A Delsarte–Yudin test of the axes through an eigenspace embedding of the block graph of a Steiner system S(2, 3, 13) as a ground state of 1/(r² + 2) on ℝP¹²

N = 26 undirected axes in ℝ¹³ act as classical particles. Two at an angle θ have the distance r = sin θ. The energy E sums 1/(r² + 2) over all 325 pairs, and E₀ is its minimum. The candidate is the axes through the vertices of the block graph of a Steiner system S(2, 3, 13), which is distance-regular with intersection array {15, 6; 1, 9}, projected on the eigenspace −3 of its adjacency matrix and normalized.

Bounds are rounded outwards (lower ones down, upper ones up).

A vertex has 15, 10 others at graph distances 1, 2. The eigenvalue equation for the inner products t_i at distance i reads 15t₁ = −3, 1 + 8t₁ + 6t₂ = −3t₁, so they are −1/5, 1/5. Their squares sum to 2 over all vertices, which confirms the dimension 26/2 = 13. For axes these inner products are squared.

With t = cos²θ, a pair has f(t) = 1/(3 − t). The zonal polynomials of ℝP¹² are P₁ = (13t − 1)/12, P₂ = (85t² − 30t + 1)/56, P₃ = (2261t³ − 1615t² + 255t − 5)/896, … Decimals are calculated from unrounded values, and then rounded.
t | partners n | f | P₁ | P₂ | P₃
1/25 | 25 | 25/74 | −1/25 | −1/875 | 337/109375
So E/N = ½ Σ n f = 625/148. The candidate's structure factors S_k = 1 + Σ n P_k are S₁ = 0, S₂ = 34/35, S₃ = 4712/4375, so it's a 1-design. Any configuration's S_k are sums of squares, and for h = Σ c_k P_k,
2E/N = 26c₀ − h(1) + Σ n (f − h) + Σ_(k≥1) c_k S_k.
A bound needs h ≤ f and c₁, c₂, … ≥ 0.

Equality needs h to touch f at the candidate's value of t, tangentially. That takes degree 1, which the design's strength covers. At t = 1/25, f = 25/74 and f′ = 625/5476, so the tangent is h = 12175/35594 + (1875/17797) P₁. The slack f − h = (625/5476)(t − 1/25)²/(3 − t) is nonnegative on [0, 1).

Hence E₀/N ≥ (26c₀ − h(1))/2 = (26 × 12175/35594 − 1225/2738)/2. Both slack sums vanish exactly on the candidate, so it is a ground state, and 4.2229729 ≤ E₀/N ≤ 4.2229730. Newton's products have no negative coefficient on P₁, P₂, …, so the proof works for every f with nonnegative derivatives: the candidate is universally optimal in Cohn and Kumar's sense.